Three bosons on a ring with two barriers

Three bosons (ħ = m = 1) move in the continuum on a ring of circumference 16, with −8 ≤ x ≤ 8, in the potential v(x) = χ[−4.5, −3.5] + 0.5χ[3.75, 4.25], where χ is 1 on its interval and 0 elsewhere. They have the Rydberg-dressed repulsion w(r) = 1/[1 + (r/2)⁶] along the chord r = (16/π)|sin(πΔx/16)|. E is the lowest level without flux. What does a flux Φ of half a quantum do?

Bounds, including those on w and one-particle levels, are rounded outwards (lower ones down, upper ones up). Gaps come from the printed numbers.

The lowest one-particle levels are:
Φ | orbital | free wavenumber | energy to first order in v | certified at least
0 | 1 | 0 | 0 + 0.078 | 0.036
0 | 2, 3 | ±(1/8)π | 0.077 + 0.078 ± 0.076 | 0.078, 0.175
0 | 4, 5 | ±(1/4)π | 0.308 + 0.078 ± 0.071 | 0.314, 0.441
½ | 1, 2 | ±(1/16)π | 0.019 + 0.078 ± 0.046 | 0.042, 0.065
Dropping w gives E ≥ 3 × 0.036 = 0.108, and w ≥ w(16/π) ≥ 0.003 for each of three pairs raises that to 0.117.

A preliminary trial state gives E ≤ 0.46. Bazley's inequality w ≥ P[P(w + c)⁻¹P]⁻¹P − c holds for any projection P and shift c > 0. If P keeps the orbital products with energy under the cutoff 0.46 + 3c, all others stay at or above 0.46, and a finite matrix gives the bound. Projected singly, the pairs in the orbitals (1,1,1), even or odd under exchange, would trade means for harmonic means:
pair | number | ⟨w⟩ | 1/⟨1/(w + 0.1)⟩ − 0.1
(1,1) even | 3 | 0.313 | 0.075
First order is about 0.108 + 3 × 0.313 ≈ 1.047. The cutoff 0.76 keeps 23 states and gives 0.429. The best trial state's main configurations in the first eight orbitals have these uncertified weights.
orbitals | energy | in that matrix's lowest state | in the best trial state
(1,1,1) | 3 × 0.036 = 0.108 | 0.4229 | 0.4000
(1,2,2) | 0.036 + 2 × 0.078 = 0.192 | 0.1547 | 0.1536
(2,3,4) | 0.078 + 0.175 + 0.314 = 0.567 | 0.1048 | 0.1045
(1,3,3) | 0.036 + 2 × 0.175 = 0.386 | 0.0744 | 0.0714
(1,1,3) | 2 × 0.036 + 0.175 = 0.247 | 0.0753 | 0.0675
(2,2,5) | 2 × 0.078 + 0.441 = 0.597 | 0.0452 | 0.0649
(3,3,3) | 3 × 0.175 = 0.525 | 0.0272 | 0.0330
all others | – | 0.0955 | 0.1051

Rayleigh–Ritz gives upper bounds, and gaps are relative to w's effect, 0.341.
c | cutoff | states | lower | upper | gap | time
0.1 | 0.76 | 23 | 0.429 | 0.471 | 12% | 40 ms
0.3 | 1.36 | 59 | 0.4430 | 0.4523 | 2.7% | 50 ms
0.7 | 2.56 | 155 | 0.4470 | 0.4504 | 1.0% | 70 ms
1.5 | 4.96 | 405 | 0.44906 | 0.44937 | 0.091% | 0.16 s
3 | 9.46 | 1045 | 0.449237 | 0.449287 | 0.015% | 0.87 s
At the fixed cutoff 4.96, c = 0.075 gives 0.44753, c = 0.75 gives 0.44885, c = 1.5 gives 0.44906 and c = 1.65 gives only the omitted states' 4.96 − 3 × 1.65 = 0.01. Altogether 0.449237 ≤ E ≤ 0.449287.

The same method encloses the other state.
state | bound without w | main orbitals and weight | lower | upper | minus E
lowest level at Φ = ½ | 0.126 | (1,1,1), 28% | 0.471764 | 0.471811 | [0.022477, 0.022574]
The flux raises the ground state by between 0.022477 and 0.022574.

Other repulsions give:
w | ground state at Φ = 0 | at Φ = ½ | shift
0.1/[1 + (r/2)⁶] | [0.18248, 0.18250] | [0.20240, 0.20243] | [0.01990, 0.01995]
0.25/[1 + (r/2)⁶] | [0.25972, 0.25976] | [0.28201, 0.28205] | [0.02225, 0.02233]
0.5/[1 + (r/2)⁶] | [0.34782, 0.34789] | [0.37150, 0.37156] | [0.02361, 0.02374]
1.5/[1 + (r/2)⁶] | [0.51339, 0.51352] | [0.53473, 0.53486] | [0.02121, 0.02147]